Ground-state bootstrap of a Kerr oscillator with two- and three-photon driving

A bosonic mode a has, with no cut-off on the number of quanta,
  H = 0.25a†³a³ − 0.5a†²a² − a†a − (a†² + a²) + 0.25(a†³ + a³) − 0.25(a†²a + a†a²).
Bound its lowest eigenvalue E₀ on both sides.

Bounds, including derived ones, are rounded outwards (lower ones down, upper ones up). Widths and growth factors come from the printed numbers, and keep two significant digits.

Means are taken in a ground state, averaged over complex conjugation, so they are real. The equation of motion is
  [a, H] = 0.75a†²a³ − a†a² + 0.75a†² − 0.5a†a − 0.25a² − 2a† − a
For y(m, n) = ⟨a†ᵐaⁿ⟩, stationarity is the recursion
  0.75(m − n) y(m + 2, n + 2) + 0.25(m − n)(3m + 3n − 7) y(m + 1, n + 1) − 0.75n y(m + 2, n − 1) − 0.25(m − 2n) y(m + 1, n) − 0.25(2m − n) y(m, n + 1) + 0.75m y(m − 1, n + 2) + 2n y(m + 1, n − 1) + 0.25(m − n)(m² + mn + n² − 5m − 5n) y(m, n) − 2m y(m − 1, n + 1) − 0.75n(n − 1) y(m + 1, n − 2) + 0.25n(n − 1) y(m, n − 1) − 0.25m(m − 1) y(m − 1, n) + 0.75m(m − 1) y(m − 2, n + 1) + n(n − 1) y(m, n − 2) − m(m − 1) y(m − 2, n) − 0.25n(n − 2)(n − 1) y(m, n − 3) + 0.25m(m − 2)(m − 1) y(m − 3, n) = 0
Some of its first cases, as ⟨[O, H]⟩ = 0, are
  O = a: 0.75⟨a†²a³⟩ − ⟨a†a²⟩ + 0.5⟨a²⟩ − 0.5⟨a†a⟩ − 3⟨a⟩ = 0
  O = a²: 1.5⟨a†²a⁴⟩ − 0.5⟨a†a³⟩ − 0.5⟨a³⟩ + 0.5⟨a†a²⟩ − 3⟨a²⟩ − 4⟨a†a⟩ + ⟨a⟩ − 2 = 0
  O = a†a²: 0.75⟨a†³a⁴⟩ + 0.5⟨a†²a³⟩ − 0.75⟨a⁴⟩ + 1.5⟨a†a³⟩ − 0.75⟨a†²a²⟩ + 2⟨a³⟩ − 6⟨a†a²⟩ + 1.5⟨a²⟩ − 0.5⟨a†a⟩ − 2⟨a⟩ = 0
  O = a³: 2.25⟨a†²a⁵⟩ + 1.5⟨a†a⁴⟩ − 0.75⟨a⁴⟩ − 1.5⟨a†a³⟩ + 2.25⟨a†²a²⟩ − 4.5⟨a³⟩ − 6⟨a†a²⟩ − 1.5⟨a²⟩ + 4.5⟨a†a⟩ − 6⟨a⟩ + 1.5 = 0
No operator lowers the ground energy, so ⟨O†[H, O]⟩ ≥ 0:
  O = a: −0.75⟨a†³a³⟩ + ⟨a†²a²⟩ − 0.75⟨a³⟩ + 0.75⟨a†a²⟩ + 2⟨a²⟩ + ⟨a†a⟩ ≥ 0
  O = a†: 0.75⟨a†³a³⟩ + 1.25⟨a†²a²⟩ + 0.75⟨a³⟩ − 0.75⟨a†a²⟩ − 2⟨a²⟩ − 3⟨a†a⟩ − ⟨a⟩ − 1 ≥ 0
  O = a†a: −2.25⟨a³⟩ + 0.25⟨a†a²⟩ + 4⟨a²⟩ ≥ 0
  O = a²: −1.5⟨a†⁴a⁴⟩ + 0.5⟨a†³a³⟩ − 1.5⟨a†a⁴⟩ + 1.5⟨a†²a³⟩ + 4⟨a†a³⟩ + 3⟨a†²a²⟩ − 1.5⟨a³⟩ + 0.5⟨a†a²⟩ + 2⟨a²⟩ ≥ 0
  O = a†²: 1.5⟨a†⁴a⁴⟩ + 11.5⟨a†³a³⟩ + 1.5⟨a†a⁴⟩ − 1.5⟨a†²a³⟩ − 4⟨a†a³⟩ + 12⟨a†²a²⟩ + 4.5⟨a³⟩ − 7.5⟨a†a²⟩ − 10⟨a²⟩ − 15⟨a†a⟩ − 6⟨a⟩ − 6 ≥ 0

For a short certificate, H equals −10.7 + v†Gv, where the positive pivots of G's Gaussian elimination show that it is a sum of squares:
  v = (a†a², a², a†a, a, a†, 1), G = [0.25, 0.011, −0.011, −0.684, −0.102, −0.112; 0.011, 0.199, 0.102, −0.213, 0.25, −0.916; −0.011, 0.102, 0.419, 0.042, 0.044, −1.95; −0.684, −0.213, 0.042, 2.087, 0.018, 0.71; −0.102, 0.25, 0.044, 0.018, 0.394, −0.754; −0.112, −0.916, −1.95, 0.71, −0.754, 10.306], pivots ≈ 0.25, 0.20, 0.37, 0.016, 0.0031, 0.038
So E₀ ≥ −10.7.

By themselves, squares O†O with O above degree 3 add nothing, since their leading terms can't cancel. They count in the rows that impose both ⟨O†O⟩ ≥ 0 and ⟨O†[H, O]⟩ ≥ 0. The table has the least and greatest ⟨H⟩ that the constraints allow, for all O up to a degree, from exactly checked semidefinite duals. The width between them is relative to 2.78, the best upper bound's gain over the best coherent state, whose energy is about −6.833.

constraints | free moments | lower | upper | width | seconds
squares only | 15 | −9.6191 | none | — | 0.02
both, degree 3 | 18 | −9.6172 | −2.95 | 2.4 | 0.08
both, degree 4 | 23 | −9.6115 | −7.38 | 0.80 | 0.1
both, degree 5 | 28 | −9.6104208 | −7.50 | 0.76 | 0.3
both, degree 6 | 33 | −9.61041975 | −9.47 | 0.051 | 0.6
both, degree 7 | 38 | −9.61041975 | −9.61041974 | 3.6×10⁻⁹ | 2

A trial state with 70 oscillator states gives E₀ ≤ −9.61041974. With constraints left out at degree 6, and a looser tolerance that alone can cost up to 3×10⁻⁸, each bound's distance from the opposite end of the best interval, [−9.61041975, −9.61041974], grows by the factor in brackets:

restriction | lower | upper
O above degree 3 only annihilates | −9.6122 (×1.8×10⁵) | −6.17 (×25)
O above degree 3 has at most one creation operator | −9.61053 (×11000) | −7.45 (×15)
⟨O†[H, O]⟩ ≥ 0 only to degree 5, stationarity kept | −9.61041975 (×1.0) | −8.14 (×10)
⟨O†O⟩ only to degree 5 | −9.61041976 (×2.0) | −7.78 (×13)

With ⟨H⟩ at most the trial state's energy, the constraints bound other means, beside uncertified values.

mean of | certified at degree 6 | an optimum with squares only
a†a | [3.77713, 3.77714] | 3.78
a†²a² | [11.44070, 11.44071] | 11.45
a† + a | [3.59599, 3.59600] | 3.58
a†² + a² | [4.94676, 4.94677] | 4.93

The best coherent state, rounded to a = 1.7, gives E₀ ≤ −6.811. On the Fock states |2⟩, |3⟩, |4⟩, |5⟩, |6⟩,
  H = [−3, −0.5√3, −2√3, 0.5√15, 0; −0.5√3, −4.5, −1.5, −2√5, 0.5√30; −2√3, −1.5, −4, −√5, −√30; 0.5√15, −2√5, −√5, 0, −1.25√6; 0, 0.5√30, −√30, −1.25√6, 9],
and the vector (0.46, 0.74, 1, 0.58, 0.28) gives E₀ ≤ −9.529. The ratio ⟨a†²a²⟩/⟨a†a⟩² is in [0.8019, 0.8020], so the number distribution is narrower than Poisson's. The variance of a + a† is in [0.5698, 0.5700], below the vacuum's 1.